# A lower bound from local energies: two C–O π bonds of biacetyl

Biacetyl (C₄H₆O₂, SMILES CC(=O)C(C)=O, with its heavy atoms numbered from the left). Bond lengths in Å: C2–O3, C4–O6 1.21. We keep 4 electrons in 4 atom-centred combinations of RHF/6-31G orbitals, and freeze the other 42. They are 1 = p(C2), 2 = p(O3), 3 = p(C4), 4 = p(O6). Only the Coulomb integrals (pp|qq) are kept, and the mean field of the others is included in h. Off-diagonal elements of h that are smaller than 20 millihartree are dropped.

H = Σ h_pq E_pq + ½ Σ (pq|rs) (E_pq E_rs − δ_qr E_ps), where E_pq = a†_p↑ a_q↑ + a†_p↓ a_q↓. It is defined by these rounded integrals, in units of 10 millihartree, with h_pq = h_qp and (pq|rs) = (qp|rs) = (rs|pq). Any others are zero.
h11 = −124, h22 = −142, h33 = −124, h44 = −142, h12 = −18, h13 = −10, h34 = −18
(11|11) = 65, (11|22) = 37, (11|33) = 30, (11|44) = 21, (22|22) = 81, (22|33) = 21, (22|44) = 15, (33|33) = 65, (33|44) = 37, (44|44) = 81

Proved bounds are rounded outwards, and the gaps between them come from the printed numbers. Means, estimates and other approximate numbers below are rounded one at a time, so a list of them can miss its exact total in the last digit, and one that shows as zero may just be small. The bounds and gains that are used to compare choices come from unrounded coefficients, so a proof with rounded ones can differ from them. Choices that are combined are tuned again together, so their gains do not simply add.

The aim is to bound the lowest energy E with two up and two down electrons from below, using only a guess at the sizes of the ground state's amplitudes.

## A trial state

For an upper bound use a Gutzwiller state ψ. Start from the determinant with these molecular orbitals, given as unnormalized combinations of orbitals 1 to 4:
two electrons in each of (9, 20, 1, −1) and (1, −1, 9, 20)
Expand it in occupations of the original orbitals, and multiply each term by g_p for every doubly occupied p, with g = (0.95, 0.45, 0.95, 0.45).
Let z1 be the number of electrons in orbital 1 minus one, m1 its up electrons minus its down electrons, and so on. Summing exactly over the determinants of ψ gives, after rounding,
⟨z⟩ ≈ (−0.26, 0.26, −0.26, 0.26)
⟨z²⟩ ≈ (0.38, 0.37, 0.38, 0.37)
The off-diagonal elements of h contribute −66.74 to its energy and the rest of H −356.36, both rounded up, so E ≤ −423.10.

## One square for each pair of determinants

Choose any positive number u_I for each determinant I. If H connects I and J by the element t, take the vector v = u_J |I⟩ ± u_I |J⟩, with the sign of t. The nonnegative operator |t| v v†/(u_I u_J) has that same element, and has |t| u_J/u_I and |t| u_I/u_J on its diagonal. Subtracting one of these for every such pair leaves a diagonal operator, with the values
e_I = H_II − Σ_J |H_IJ| u_J/u_I, summed over J ≠ I.
So E is at least the lowest of these local energies, which is Barta's inequality. The off-diagonal elements of H are the h_pq, for an electron that moves between p and q. Measure the local energies from −371, the lowest H_II, and write a determinant by what each orbital holds.

Taking every u = 1 gives Gershgorin's bound.

The lowest local energies are those of these determinants, and of any with the same sum:
|↑↓↓↑⟩: 0 − 4·18 − 2·10 = −92
|↑↓↑↓⟩: 0 − 4·18 = −72
|02↑↓⟩: 11 − 4·18 − 10 = −71
So E ≥ −371 − 92 = −463. The mean local energy, weighted by u², is about −15.17.
That mean is the energy of u itself when the signs are ignored, so no choice of u can give a bound above it.

## Improving the guess

Raising u for a determinant raises its own local energy and lowers its neighbours'. So u should grow where the local energy is lowest. Take u to be a product of factors g^f, like a Jastrow factor, where each f is a simple function of the occupations. These are the families to try:
- each orbital's charge: z1, z2, z3, z4
- Gutzwiller factors: z1², z2², z3², z4²
- spins across the strong hops: m1 m2, m1 m3, m3 m4
- charges across the strong hops: z1 z2, z1 z3, z3 z4
- both ends of a strong hop charged: z1² z2², z1² z3², z3² z4²
- other pairs of charges: z1 z4, z2 z3, z2 z4
A family is promising if it accounts for much of the variation in the local energy. So each round shows the share of its variance, weighted by u², that a least-squares fit gains from the family. But the bound depends only on the lowest local energies, so a family helps only if it tells those determinants from their neighbours. The last column is the lowest local energy with that family added, when all the g are tuned to make it highest (computed, not proved). We take the best by that column, for up to four rounds. After each choice we tune the g with a preference for values near 1, round them, and then adjust them in steps of 0.01 to raise the bound. That preference, as well as the rounding, can leave the bound below the value in the table.

## Round 1

| family | share of the variance | lowest local energy |
| --- | --- | --- |
| each orbital's charge | 19% | −92.0 |
| Gutzwiller factors | 34% | −71.8 |
| spins across the strong hops | 28% | −70.6 |
| charges across the strong hops | 23% | −75.3 |
| both ends of a strong hop charged | 12% | −74.5 |
| other pairs of charges | 63% | −92.0 |

Take spins across the strong hops. Tuning, rounding and adjusting the g gives
u = 0.85^(m1 m2) · 0.93^(m1 m3) · 0.85^(m3 m4)

The lowest local energies are those of these determinants, and of any with the same sum, where the ratios are shown rounded:
|↑↓↓↑⟩: 0 − 72·0.7905 − 20·0.6719 ≈ −70.35
|↑↓↑↓⟩: 0 − 72·0.914 ≈ −65.81
|02↑↓⟩: 11 − 46·0.850 − 18·1.265 − 18·1.094 ≈ −70.56
So E ≥ −371 − 70.57 = −441.57. The mean local energy, weighted by u², is about −22.12.

## Round 2

| family | share of the variance | lowest local energy |
| --- | --- | --- |
| each orbital's charge | 19% | −59.4 |
| Gutzwiller factors | 13% | −66.8 |
| charges across the strong hops | 22% | −65.0 |
| both ends of a strong hop charged | 2% | −63.9 |
| other pairs of charges | 46% | −65.9 |

Take each orbital's charge. Tuning, rounding and adjusting the g gives
u = 0.72^(m1 m2) · 0.92^(m1 m3) · 0.71^(m3 m4) · 0.84^(z1) · 1.19^(z2) · 0.84^(z3) · 1.19^(z4)

The lowest local energies are those of these determinants, and of any with the same sum, where the ratios are shown rounded:
|↑↓↓↑⟩: 0 − 18·0.9384 − 18·0.9254 − 20·0.4703 − 18·0.4676 − 18·0.4611 ≈ −59.67
|↑↓02⟩: 11 − 18·1.0807 − 18·1.0200 − 18·0.9147 − 18·0.5082 − 10·0.7200 ≈ −59.62
|0220⟩: 69 − 36·1.99531 − 36·0.98039 − 20·1.08696 ≈ −59.86
So E ≥ −371 − 59.87 = −430.87. The mean local energy, weighted by u², is about −36.45.

## Round 3

| family | share of the variance | lowest local energy |
| --- | --- | --- |
| Gutzwiller factors | 6% | −57.9 |
| charges across the strong hops | 36% | −55.6 |
| both ends of a strong hop charged | 0% | −56.5 |
| other pairs of charges | 56% | −53.8 |

Take other pairs of charges. Tuning, rounding and adjusting the g gives
u = 0.64^(m1 m2) · 0.93^(m1 m3) · 0.64^(m3 m4) · 0.81^(z1) · 1.23^(z2) · 0.81^(z3) · 1.23^(z4) · 2.15^(z1 z4) · 2.15^(z2 z3) · 4.43^(z2 z4)

The lowest local energies are those of these determinants, and of any with the same sum, where the ratios are shown rounded:
|↑↓↓↑⟩: 0 − 36·0.9038 − 36·0.3920 − 20·0.3809 ≈ −54.27
|↑↓↑↓⟩: 0 − 36·1.045 − 36·0.453 ≈ −53.93
|↑0↓2⟩: 66 − 18·2.9098 − 10·4.2989 − 18·1.2619 − 10·0.2012 ≈ −54.09
So E ≥ −371 − 54.27 = −425.27. The mean local energy, weighted by u², is about −50.61.

## Round 4

| family | share of the variance | lowest local energy |
| --- | --- | --- |
| Gutzwiller factors | 61% | −52.5 |
| charges across the strong hops | 61% | −52.5 |
| both ends of a strong hop charged | 45% | −53.4 |

Take Gutzwiller factors. Tuning, rounding and adjusting the g gives
u = 0.52^(m1 m2) · 0.96^(m1 m3) · 0.52^(m3 m4) · 0.81^(z1) · 1.23^(z2) · 0.81^(z3) · 1.23^(z4) · 2.21^(z1 z4) · 2.2^(z2 z3) · 4.65^(z2 z4) · 0.85^(z1²) · 1.47^(z2²) · 0.85^(z3²) · 1.47^(z4²)

The lowest local energies are those of these determinants, and of any with the same sum, where the ratios are shown rounded:
|↑↓↑↓⟩: 0 − 36·1.02775 − 36·0.44571 ≈ −53.04
|2↑0↓⟩: 35 − 10·5.33 − 18·1.19 − 18·0.52 − 10·0.39 ≈ −52.98
|0↑2↓⟩: 35 − 10·5.332 − 18·1.188 − 18·0.518 − 10·0.390 ≈ −52.93
So E ≥ −371 − 53.05 = −424.05. The mean local energy, weighted by u², is about −51.99.

## Where the slack is

The bound is about 0.95 below the upper bound. In ψ the squares account for 0.24 of that, and local energies above the lowest for 0.70. Rounding accounts for the remaining 0.01. A perfect u would make all the local energies equal, and give about −423.19 (computed, not proved), which is the lowest energy if every off-diagonal element of H is made negative. That is E itself, to these digits, so the fermions' signs cost nothing here.

## Result

So −424.05 ≤ E ≤ −423.10 is proved for this Hamiltonian. The window is 0.95 wide (about 9.5 millihartree). Diagonalizing in floating point gives E ≈ −423.19, which isn't part of the proof.

# The same method for two C–O π bonds of biacetyl with its C4–O6 bond stretched to 1.60 Å

Biacetyl (C₄H₆O₂, SMILES CC(=O)C(C)=O, with its heavy atoms numbered from the left), with its C4–O6 bond stretched from 1.21 to 1.60 Å. Bond lengths in Å: C2–O3 1.21. We keep 4 electrons in 4 atom-centred combinations of RHF/6-31G orbitals, and freeze the other 42. They are 1 = p(C2), 2 = p(O3), 3 = p(C4), 4 = p(O6). Only the Coulomb integrals (pp|qq) are kept, and the mean field of the others is included in h. Off-diagonal elements of h that are smaller than 20 millihartree are dropped.

H = Σ h_pq E_pq + ½ Σ (pq|rs) (E_pq E_rs − δ_qr E_ps), where E_pq = a†_p↑ a_q↑ + a†_p↓ a_q↓. It is defined by these rounded integrals, in units of 10 millihartree, with h_pq = h_qp and (pq|rs) = (qp|rs) = (rs|pq). Any others are zero.
h11 = −119, h22 = −140, h33 = −109, h44 = −137, h12 = −18, h13 = −9, h34 = −9
(11|11) = 64, (11|22) = 37, (11|33) = 30, (11|44) = 19, (22|22) = 81, (22|33) = 21, (22|44) = 14, (33|33) = 61, (33|44) = 30, (44|44) = 76

The aim is to bound the lowest energy E with two up and two down electrons from below, using only a guess at the sizes of the ground state's amplitudes.

## A trial state

For an upper bound use a Gutzwiller state ψ. Start from the determinant with these molecular orbitals, given as unnormalized combinations of orbitals 1 to 4:
two electrons in each of (22, 50, 4, −1) and (1, −1, 6, 25)
Expand it in occupations of the original orbitals, and multiply each term by g_p for every doubly occupied p, with g = (0.95, 0.45, 0.85, 0.3).
Summing exactly over the determinants of ψ gives, after rounding,
⟨z⟩ ≈ (−0.27, 0.27, −0.42, 0.42)
⟨z²⟩ ≈ (0.39, 0.38, 0.45, 0.44)
The off-diagonal elements of h contribute −48.986 to its energy and the rest of H −345.674, both rounded up, so E ≤ −394.66.

## One square for each pair of determinants

The off-diagonal elements of H are the h_pq, for an electron that moves between p and q. Measure the local energies from −354, the lowest H_II, and write a determinant by what each orbital holds.

Taking every u = 1 gives Gershgorin's bound.

The lowest local energies are those of these determinants, and of any with the same sum:
|↑↓↓↑⟩: 0 − 4·9 − 2·18 = −72
|↑↓02⟩: 0 − 2·18 − 3·9 = −63
|02↑↓⟩: 9 − 2·18 − 3·9 = −54
So E ≥ −354 − 72 = −426. The mean local energy, weighted by u², is about −2.67.

## Improving the guess

Take u to be a product of factors g^f, like a Jastrow factor, where each f is a simple function of the occupations. These are the families to try:
- each orbital's charge: z1, z2, z3, z4
- Gutzwiller factors: z1², z2², z3², z4²
- spins across the strong hops: m1 m2, m1 m3, m3 m4
- charges across the strong hops: z1 z2, z1 z3, z3 z4
- both ends of a strong hop charged: z1² z2², z1² z3², z3² z4²
- other pairs of charges: z1 z4, z2 z3, z2 z4
The last column is the lowest local energy with that family added, when all the g are tuned to make it highest (computed, not proved).

## Round 1

| family | share of the variance | lowest local energy |
| --- | --- | --- |
| each orbital's charge | 35% | −72.0 |
| Gutzwiller factors | 35% | −58.8 |
| spins across the strong hops | 19% | −58.0 |
| charges across the strong hops | 12% | −61.0 |
| both ends of a strong hop charged | 12% | −60.1 |
| other pairs of charges | 49% | −72.0 |

Take spins across the strong hops. Tuning, rounding and adjusting the g gives
u = 0.83^(m1 m2) · 0.99^(m1 m3) · 0.87^(m3 m4)

The lowest local energies are those of these determinants, and of any with the same sum, where the ratios are shown rounded:
|↑↓02⟩: 0 − 45·0.830 − 9·1.161 − 9·1.138 ≈ −58.04
|↑↓↓↑⟩: 0 − 36·0.8217 − 18·0.8613 − 18·0.7149 ≈ −57.95
|02↑↓⟩: 9 − 27·0.87 − 18·1.22 − 18·1.19 ≈ −57.87
So E ≥ −354 − 58.05 = −412.05. The mean local energy, weighted by u², is about −8.62.

## Round 2

| family | share of the variance | lowest local energy |
| --- | --- | --- |
| each orbital's charge | 36% | −46.2 |
| Gutzwiller factors | 15% | −54.7 |
| charges across the strong hops | 11% | −52.7 |
| both ends of a strong hop charged | 4% | −51.3 |
| other pairs of charges | 34% | −53.5 |

Take each orbital's charge. Tuning, rounding and adjusting the g gives
u = 0.71^(m1 m2) · 0.93^(m1 m3) · 0.59^(m3 m4) · 0.84^(z1) · 1.25^(z2) · 0.65^(z3) · 1.45^(z4)

The lowest local energies are those of these determinants, and of any with the same sum, where the ratios are shown rounded:
|↑↓02⟩: 0 − 18·1.0565 − 18·0.4771 − 9·0.8170 − 9·0.7066 − 9·0.5494 ≈ −46.26
|↑↓↓↑⟩: 0 − 18·0.983 − 9·1.224 − 18·0.444 − 9·0.503 − 9·0.301 − 9·0.246 ≈ −46.15
|02↑↓⟩: 9 − 18·1.0177 − 18·0.8802 − 9·1.3162 − 9·0.7625 − 9·0.2645 ≈ −46.25
So E ≥ −354 − 46.27 = −400.27. The mean local energy, weighted by u², is about −31.71.

## Round 3

| family | share of the variance | lowest local energy |
| --- | --- | --- |
| Gutzwiller factors | 8% | −45.7 |
| charges across the strong hops | 26% | −44.8 |
| both ends of a strong hop charged | 0% | −44.3 |
| other pairs of charges | 49% | −42.4 |

Take other pairs of charges. Tuning, rounding and adjusting the g gives
u = 0.65^(m1 m2) · 0.92^(m1 m3) · 0.6^(m3 m4) · 0.77^(z1) · 1.2^(z2) · 0.73^(z3) · 1.47^(z4) · 1.91^(z1 z4) · 1.82^(z2 z3) · 3.16^(z2 z4)

The lowest local energies are those of these determinants, and of any with the same sum, where the ratios are shown rounded:
|↑↓↑↓⟩: 0 − 18·1.10107 − 9·1.31328 − 18·0.45335 − 9·0.32387 ≈ −42.71
|↑↓02⟩: 0 − 18·0.9208 − 18·0.4588 − 9·0.8996 − 9·0.7615 − 9·0.3226 ≈ −42.69
|02↑↓⟩: 9 − 18·1.0730 − 18·0.9082 − 9·1.0983 − 9·0.3477 − 9·0.3278 ≈ −42.63
So E ≥ −354 − 42.72 = −396.72. The mean local energy, weighted by u², is about −39.46.

## Round 4

| family | share of the variance | lowest local energy |
| --- | --- | --- |
| Gutzwiller factors | 16% | −41.1 |
| charges across the strong hops | 16% | −41.1 |
| both ends of a strong hop charged | 6% | −41.8 |

Take Gutzwiller factors. Tuning, rounding and adjusting the g gives
u = 0.56^(m1 m2) · 0.96^(m1 m3) · 0.53^(m3 m4) · 0.75^(z1) · 1.18^(z2) · 0.69^(z3) · 1.63^(z4) · 2.2^(z1 z4) · 2.05^(z2 z3) · 4.09^(z2 z4) · 0.84^(z1²) · 1.39^(z2²) · 0.84^(z3²) · 1.2^(z4²)

The lowest local energies are those of these determinants, and of any with the same sum, where the ratios are shown rounded:
|↑↓↓↑⟩: 0 − 18·0.9876 − 9·1.2116 − 18·0.3990 − 9·0.2185 − 9·0.2171 − 9·0.1850 ≈ −41.45
|↑↓02⟩: 0 − 18·0.933 − 18·0.458 − 9·0.825 − 9·0.761 − 9·0.234 ≈ −41.42
|0202⟩: 13 − 36·1.072 − 18·0.874 ≈ −41.32
So E ≥ −354 − 41.45 = −395.45. The mean local energy, weighted by u², is about −40.57.

## Where the slack is

The bound is about 0.79 below the upper bound. In ψ the squares account for 0.17 of that, and local energies above the lowest for 0.62. A perfect u would make all the local energies equal, and give about −394.75 (computed, not proved), which is the lowest energy if every off-diagonal element of H is made negative. That is E itself, to these digits, so the fermions' signs cost nothing here.

## Result

So −395.45 ≤ E ≤ −394.66 is proved for this Hamiltonian. The window is 0.79 wide (about 7.9 millihartree). Diagonalizing in floating point gives E ≈ −394.75, which isn't part of the proof.

# The same method for 4 electrons in 4 orbitals of biacetyl with its C4–O6 bond stretched to 2.15 Å

Biacetyl (C₄H₆O₂, SMILES CC(=O)C(C)=O, with its heavy atoms numbered from the left), with its C4–O6 bond stretched from 1.21 to 2.15 Å. Bond lengths in Å: C2–O3 1.21. We keep 4 electrons in 4 atom-centred combinations of RHF/6-31G orbitals, and freeze the other 42. They are 1 = p(C2), 2 = p(O3), 3 = p(C4), 4 = p(O6). Only the Coulomb integrals (pp|qq) are kept, and the mean field of the others is included in h. Off-diagonal elements of h that are smaller than 20 millihartree are dropped.

H = Σ h_pq E_pq + ½ Σ (pq|rs) (E_pq E_rs − δ_qr E_ps), where E_pq = a†_p↑ a_q↑ + a†_p↓ a_q↓. It is defined by these rounded integrals, in units of 10 millihartree, with h_pq = h_qp and (pq|rs) = (qp|rs) = (rs|pq). Any others are zero.
h11 = −108, h22 = −133, h33 = −85, h44 = −151, h12 = −18, h13 = −9, h34 = −3
(11|11) = 64, (11|22) = 37, (11|33) = 30, (11|44) = 16, (22|22) = 81, (22|33) = 21, (22|44) = 12, (33|33) = 62, (33|44) = 23, (44|44) = 78

The aim is to bound the lowest energy E with two up and two down electrons from below, using only a guess at the sizes of the ground state's amplitudes.

## A trial state

For an upper bound use a Gutzwiller state ψ. Start from the determinant with these molecular orbitals, given as unnormalized combinations of orbitals 1 to 4:
two electrons in each of (22, 50, 5, 0) and (0, −1, 4, 50)
Expand it in occupations of the original orbitals, and multiply each term by g_p for every doubly occupied p, with g = (1, 0.4, 0.7, 0.85).
Summing exactly over the determinants of ψ gives, after rounding,
⟨z⟩ ≈ (−0.23, 0.20, −0.94, 0.98)
⟨z²⟩ ≈ (0.36, 0.33, 0.94, 0.98)
The off-diagonal elements of h contribute −35.64 to its energy and the rest of H −363.73, both rounded up, so E ≤ −399.37.

## One square for each pair of determinants

The off-diagonal elements of H are the h_pq, for an electron that moves between p and q. Measure the local energies from −372, the lowest H_II, and write a determinant by what each orbital holds.

Taking every u = 1 gives Gershgorin's bound.

The lowest local energies are those of these determinants, and of any with the same sum:
|↑↓02⟩: 0 − 2·18 − 9 − 2·3 = −51
|0202⟩: 11 − 2·18 − 2·3 = −31
|↑↓↓↑⟩: 34 − 2·18 − 2·9 − 2·3 = −26
So E ≥ −372 − 51 = −423. The mean local energy, weighted by u², is about 42.08.

## Improving the guess

Take u to be a product of factors g^f, like a Jastrow factor, where each f is a simple function of the occupations. These are the families to try:
- each orbital's charge: z1, z2, z3, z4
- Gutzwiller factors: z1², z2², z3², z4²
- spins across the strong hops: m1 m2, m1 m3
- charges across the strong hops: z1 z2, z1 z3
- both ends of a strong hop charged: z1² z2², z1² z3²
- other pairs of charges: z1 z4, z2 z3, z2 z4, z3 z4
- other coupled spins: m3 m4
The last column is the lowest local energy with that family added, when all the g are tuned to make it highest (computed, not proved).

## Round 1

| family | share of the variance | lowest local energy |
| --- | --- | --- |
| each orbital's charge | 68% | −41.0 |
| Gutzwiller factors | 22% | −36.2 |
| spins across the strong hops | 5% | −41.1 |
| charges across the strong hops | 3% | −39.7 |
| both ends of a strong hop charged | 6% | −41.9 |
| other pairs of charges | 26% | −39.7 |
| other coupled spins | 6% | −48.1 |

Take Gutzwiller factors. Tuning, rounding and adjusting the g gives
u = 0.83^(z1²) · 0.97^(z2²) · 1.64^(z3²) · 1.4^(z4²)

The lowest local energies are those of these determinants, and of any with the same sum, where the ratios are shown rounded:
|↑↓02⟩: 0 − 36·0.805 − 9·0.506 − 6·0.436 ≈ −36.15
|0202⟩: 11 − 36·1.242 − 6·0.436 ≈ −36.33
|02↑↓⟩: 40 − 36·1.242 − 9·1.976 − 6·2.296 ≈ −36.27
So E ≥ −372 − 36.33 = −408.33. The mean local energy, weighted by u², is about 52.62.

## Round 2

| family | share of the variance | lowest local energy |
| --- | --- | --- |
| each orbital's charge | 75% | −30.1 |
| spins across the strong hops | 2% | −34.5 |
| charges across the strong hops | 10% | −30.8 |
| both ends of a strong hop charged | 1% | −33.4 |
| other pairs of charges | 10% | −30.8 |
| other coupled spins | 1% | −34.5 |

Take each orbital's charge. Tuning, rounding and adjusting the g gives
u = 1.11^(z1²) · 0.57^(z2²) · 1.06^(z3²) · 0.9^(z4²) · 1.01^(z1) · 1.45^(z2) · 0.44^(z3) · 1.57^(z4)

The lowest local energies are those of these determinants, and of any with the same sum, where the ratios are shown rounded:
|0202⟩: 11 − 36·1.101 − 6·0.294 ≈ −30.40
|↑↓↓↑⟩: 34 − 9·2.701 − 18·0.908 − 3·3.404 − 18·0.441 − 9·0.513 − 3·0.267 ≈ −30.22
|02↑↓⟩: 40 − 36·1.101 − 9·2.192 − 3·3.404 − 3·0.267 ≈ −30.38
So E ≥ −372 − 30.4 = −402.4. The mean local energy, weighted by u², is about −1.86.

## Round 3

| family | share of the variance | lowest local energy |
| --- | --- | --- |
| spins across the strong hops | 3% | −28.5 |
| charges across the strong hops | 9% | −27.7 |
| both ends of a strong hop charged | 3% | −27.6 |
| other pairs of charges | 9% | −27.7 |
| other coupled spins | 2% | −28.5 |

Take both ends of a strong hop charged. Tuning, rounding and adjusting the g gives
u = 0.59^(z1²) · 0.44^(z2²) · 1.17^(z3²) · 1.34^(z4²) · 0.96^(z1) · 1.41^(z2) · 0.44^(z3) · 1.71^(z4) · 2.67^(z1² z2²) · 0.93^(z1² z3²)

The lowest local energies are those of these determinants, and of any with the same sum, where the ratios are shown rounded:
|↑↓02⟩: 0 − 18·0.947 − 18·0.439 − 9·0.231 − 6·0.164 ≈ −28.01
|0202⟩: 11 − 36·1.0562 − 6·0.1765 ≈ −28.08
|02↑↓⟩: 40 − 36·0.9823 − 3·5.6665 − 9·1.6205 − 3·0.3752 ≈ −28.07
So E ≥ −372 − 28.09 = −400.09. The mean local energy, weighted by u², is about −17.46.

## Round 4

| family | share of the variance | lowest local energy |
| --- | --- | --- |
| spins across the strong hops | 2% | −27.5 |
| charges across the strong hops | 7% | −27.5 |
| other pairs of charges | 7% | −27.5 |
| other coupled spins | 1% | −27.6 |

None of these beats the previous table's best by more than 2 millihartree, so stop.

## Where the slack is

The bound is about 0.72 below the upper bound. In ψ the squares account for 0.40 of that, and local energies above the lowest for 0.32. A perfect u would make all the local energies equal, and give about −399.42 (computed, not proved), which is the lowest energy if every off-diagonal element of H is made negative. That is E itself, to these digits, so the fermions' signs cost nothing here.

## Result

So −400.09 ≤ E ≤ −399.37 is proved for this Hamiltonian. The window is 0.72 wide (about 7.2 millihartree). Diagonalizing in floating point gives E ≈ −399.42, which isn't part of the proof.